Charge transfer with three strictly correlated electrons on 11 sites of a triangular lattice

A finite lattice model has three electrons, at most one per site. Along two unit vectors at 60°, the sites are A (1,0), B (2,0), C (0,1), D (1,1), E (6,0), F (5,1), G (6,1), H (4,2), J (5,2), K (6,2), L (4,3):

   A B       E
  C D       F G
           H J K
            L

The Coulomb pair energy 60/r is rounded to w = 60, 35, 30, 23, 17, 17, 15, 14, 13, 12, 12, 11, 11, 10, 10, 9 at squared distances r² = 1, 3, 4, 7, 12, 13, 16, 19, 21, 25, 27, 28, 31, 36, 39, 43. For 0 ≤ x ≤ 0.4 the mean occupations are ρ = A 0.2, B 0.3, C x, D 0.1 + x, E 0.3, F 0.5 − x, G 0.4 − x, H 0.4, J 0.3, K 0.2, L 0.3. A plan is a mixture of configurations (lists of occupied sites) with these means, and V(x) is the least mean repulsion of any plan.

The pair energies are
   B  C  D  E  F  G  H  J  K  L
A 60 60 60 12 13 11 14 11 10 12
B    35 60 15 17 13 17 14 11 14
C       60 11 12 10 13 11  9 11
D          13 15 12 17 13 11 14
E             60 60 30 35 30 23
F                60 60 60 35 35
G                   35 60 60 30
H                      60 30 60
J                         60 60
K                            35

Lower bounds. For a potential u on the sites, let c be the least of repulsion minus summed u over the 165 configurations. Averaging over a plan gives V(x) ≥ c + Σ u_i ρ_i(x), a line of slope u_C + u_D − u_F − u_G. Each u below is optimal at the stated x, and a configuration that attains c is in brackets.
1. At x = 0, u = (2, 8, 0, 5, 53, 79, 67, 61, 74, 47, 50) has c = 58 − 129 = −71 (AEJ) and Σuρ = 156.5 − 141x, so V ≥ 85.5 − 141x.
2. At x = 0.4, u = (31, 13, 29, 35, 2, 16, 6, 17, 12, 0, 7) has c = 88 − 82 = 6 (ADF) and Σuρ = 37.1 + 42x, so V ≥ 43.1 + 42x.
3. Lines 1 and 2 cross at x ≈ 0.23, where u = (3, 8, 1, 7, 3, 17, 7, 13, 14, 0, 3) has c = 56 − 19 = 37 (AEH) and Σuρ = 26.2 − 16x, so V ≥ 63.2 − 16x.
4. Lines 1 and 3 cross at x ≈ 0.18, where u = (2, 7, 0, 5, 39, 65, 54, 60, 73, 47, 49) has c = 58 − 114 = −56 (AEJ) and Σuρ = 138.8 − 114x, so V ≥ 82.8 − 114x.
5. Lines 2 and 3 cross at x ≈ 0.35, where u = (3, 7, 1, 7, 2, 16, 6, 13, 14, 0, 3) has c = 56 − 18 = 38 (AEH) and Σuρ = 24.7 − 14x, so V ≥ 62.7 − 14x.

Upper bounds. At both ends, and wherever the highest line changes, a plan attains it:
x = 0: 0.2 AFJ + 0.2 BGH + 0.2 EHK + 0.2 FGL + 0.1 BFL + 0.1 DEJ costs 0.2·84 + 0.2·65 + 0.2·90 + 0.2·125 + 0.1·66 + 0.1·61 = 85.5.
Lines 1 and 4, x = 2.7/27 = 0.1: 0.3 BGH + 0.2 DEJ + 0.1 AFJ + 0.1 AFL + 0.1 CFL + 0.1 EHK + 0.1 FKL costs 0.3·65 + 0.2·61 + 0.1·84 + 0.1·60 + 0.1·58 + 0.1·90 + 0.1·105 = 71.4.
Lines 4 and 3, x = 19.6/98 = 0.2: 0.3 DEJ + 0.2 BHK + 0.2 CFL + 0.1 AFL + 0.1 AGH + 0.1 BGH costs 0.3·61 + 0.2·58 + 0.2·58 + 0.1·60 + 0.1·60 + 0.1·65 = 60.
Lines 3 and 5, x = 0.5/2 = 0.25: 0.2 BHK + 0.2 DEJ + 0.15 CFL + 0.1 AFL + 0.1 BCJ + 0.1 DGH + 0.05 AEH + 0.05 AGH + 0.05 DEL costs 0.2·58 + 0.2·61 + 0.15·58 + 0.1·60 + 0.1·60 + 0.1·64 + 0.05·56 + 0.05·60 + 0.05·50 = 59.2.
Lines 5 and 2, x = 19.6/56 = 0.35: 0.3 BCJ + 0.2 DHK + 0.15 DEL + 0.1 AEH + 0.1 AFL + 0.05 CFL + 0.05 DEH + 0.05 DGH costs 0.3·60 + 0.2·58 + 0.15·50 + 0.1·56 + 0.1·60 + 0.05·58 + 0.05·60 + 0.05·64 = 57.8.
x = 0.4: 0.2 BCJ + 0.2 DEL + 0.2 DHK + 0.1 ADJ + 0.1 AEH + 0.1 BCH + 0.1 CFL costs 0.2·60 + 0.2·50 + 0.2·58 + 0.1·84 + 0.1·56 + 0.1·65 + 0.1·58 = 59.9.
Mixing neighbouring plans attains it in between, so V is exact throughout. Its greatest sag below its end-to-end chord is 12.7, and relative to that the largest gap was 52% with 2 lines, 17% with 3 and 1.5% with 4.

At a kink two potentials are optimal, so their difference stops a combination of counts n from fluctuating:
x | slope | in every optimal plan
0.1 | −141 → −114 | n(ACDK) − 12n(G) − 13n(EF) = −12, and also n(EFG) = 1
0.2 | −114 → −16 | 49n(D) + 48n(ABC) + 11n(E) + n(L) − n(F) − 12n(J) = 48, and also n(DHL) = 1
0.25 | −16 → −14 | n(BEFG) = 1
0.35 | −14 → 42 | 14n(ACD) + 3n(B) + 2n(HL) − n(J) = 16, and also n(ACD) = 1
For any bias b between −114 and −16, V(x) − bx is least at x = 0.2.